Effective mass along ∇x from the ground state's density, in a hexagonal lattice with plane group p3m1

In the infinite continuum, H = −∇² + (∇²√ρ)/√ρ has ground state √ρ, where

ρ = 1 + 0.5 C₁ + 0.25 C₂
C₁ = sin x − sin y − sin(x − y)
C₂ = cos(2x − y) + cos(x − 2y) + cos(x + y)

The coordinates are the phases of the reciprocal basis vectors, in which ∇² = ∂x² + ∂x∂y + ∂y². For small k along ∇x the lowest band is φ|k|². Bound φ = m/m*, which is also a mean-field condensate's superfluid fraction at this density.

Bounds are rounded outwards (lower ones down, upper ones up). Percentages come from the printed numbers.

For periodic u, the state √ρ exp(iκ(x + u)) has energy κ²J, where J = ⟨ρ|∇(x + u)|²⟩ is a mean over the cell. The best u is exact to order κ², so φ = min J. Subdividing the cell proves 0.17 ≤ ρ ≤ 3.05, so φ ≥ 0.17. By Cauchy–Schwarz, any conserved current also gives a lower bound. A uniform one gives φ ≥ 1/⟨1/ρ⟩ ≥ 0.59. At fixed x, ρ averages to 1 + 0.5 sin x, so the best u(x) gives the harmonic mean of that, φ ≤ 0.87.

Any u has a residual r = ∇·ρ∇(x + u), and correcting it would lower J by exactly ⟨r (−∇·ρ∇)⁻¹ r⟩. Replacing ρ there by its extremes puts the minimum between J − R/0.17 and J − R/3.05, where R = ⟨r (−∇²)⁻¹ r⟩. These 15 waves are needed, with −∇²f = tf:

wave | t | mean square
f₁ = cos x | 1 | 1/2
f₂ = cos y + cos(x − y) | 1 | 1
f₃ = sin(2x − y) + sin(x + y) | 3 | 1
f₄ = sin x | 1 | 1/2
f₅ = sin y + sin(x − y) | 1 | 1
f₆ = cos 2x | 4 | 1/2
f₇ = sin 2x | 4 | 1/2
f₈ = cos 2y + cos(2x − 2y) | 4 | 1
f₉ = sin 2y + sin(2x − 2y) | 4 | 1
f₁₀ = cos(3x − y) + cos(2x + y) | 7 | 1
f₁₁ = cos(3x − 2y) + cos(x + 2y) | 7 | 1
f₁₂ = cos(2x − 3y) + cos(x − 3y) | 7 | 1
f₁₃ = sin 3x | 9 | 1/2
f₁₄ = sin 3y + sin(3x − 3y) | 9 | 1
f₁₅ = sin(4x − 2y) + sin(2x + 2y) | 12 | 1

∇x·∇C₁ = f₁ − 0.5 f₂ and ∇x·∇C₂ = −1.5 f₃. So u = 0 has r = 0.5 f₁ − 0.25 f₂ − 0.375 f₃ and R = 0.5²×(1/2)/1 + 0.25²×1/1 + 0.375²×1/3 ≈ 0.2344, giving −0.38 ≤ φ ≤ 0.93, which gains nothing from below. Next vary u in f₁, f₂ and f₃.

−∇·(C₁∇f₁) = −(3/4) f₃ + (1/4) f₅ + f₇
−∇·(C₂∇f₁) = −(1/4) f₂ + (1/2) f₈ + (5/4) f₁₀
−∇·(C₁∇f₂) = (3/4) f₃ − (1/2) f₄ + (1/4) f₅ − f₉
−∇·(C₂∇f₂) = −(1/2) f₁ − (1/4) f₂ + f₆ + (1/2) f₈ + (5/4) f₁₁ + (5/4) f₁₂
−∇·(C₁∇f₃) = −(3/2) f₁ + (3/4) f₂ + 3 f₆ − (3/2) f₈ − (9/4) f₁₀ + (9/4) f₁₁
−∇·(C₂∇f₃) = (3/4) f₃ + (9/2) f₁₃ + (9/4) f₁₄ + 3 f₁₅

With coefficients c₁, c₂ and c₃, J = 1 − 0.5 c₁ + 0.5 c₂ + 0.75 c₃ + 0.5 c₁² − 0.125 c₁c₂ − 0.75 c₁c₃ + 0.9375 c₂² + 0.75 c₂c₃ + 3.1875 c₃². Near its minimum, u = 0.44 f₁ − 0.22 f₂ − 0.04 f₃ has J ≈ 0.819 and
r = 0.0025 f₁ − 0.00125 f₂ − 0.055 f₄ − 0.0275 f₅ + 0.115 f₆ − 0.22 f₇ − 0.0575 f₈ − 0.11 f₉ − 0.1825 f₁₀ + 0.11375 f₁₁ + 0.06875 f₁₂ + 0.045 f₁₃ + 0.0225 f₁₄ + 0.03 f₁₅.
Then R ≈ 0.0214 (its largest parts being 28% from f₇, 22% from f₁₀ and 14% from f₉), so 0.69 ≤ φ ≤ 0.82. The best u has the symmetry of ∇x·∇ρ, and all such waves up to a cutoff give:

symmetrized waves in u | J ≤ | φ ≥ | φ ≤ | width/(1 − φ) | time
7 with t ≤ 3 | 0.817 | 0.713 | 0.812 | 49% | 1 ms
17 with t ≤ 7 | 0.801 | 0.783 | 0.800 | 8.4% | 1 ms
40 with t ≤ 19 | 0.7978 | 0.7964 | 0.7977 | 0.64% | 1 ms
90 with t ≤ 48 | 0.797407 | 0.797373 | 0.797406 | 0.016% | 1 ms
202 with t ≤ 108 | 0.79739767 | 0.79739759 | 0.79739766 | 3.5×10⁻⁵% | 3 ms

So 1.25407942 ≤ m*/m ≤ 1.25407954. Second order in ρ − 1 gives 1 − 0.2344, which is provably too low, by about 16% of 1 − φ.

Changing the modulation gives:

ρ | second order | certified φ
1 + 0.25 C₁ + 0.125 C₂ | 0.941 | [0.948, 0.949]
1 + 0.25 C₂ | 0.953 | [0.953, 0.954]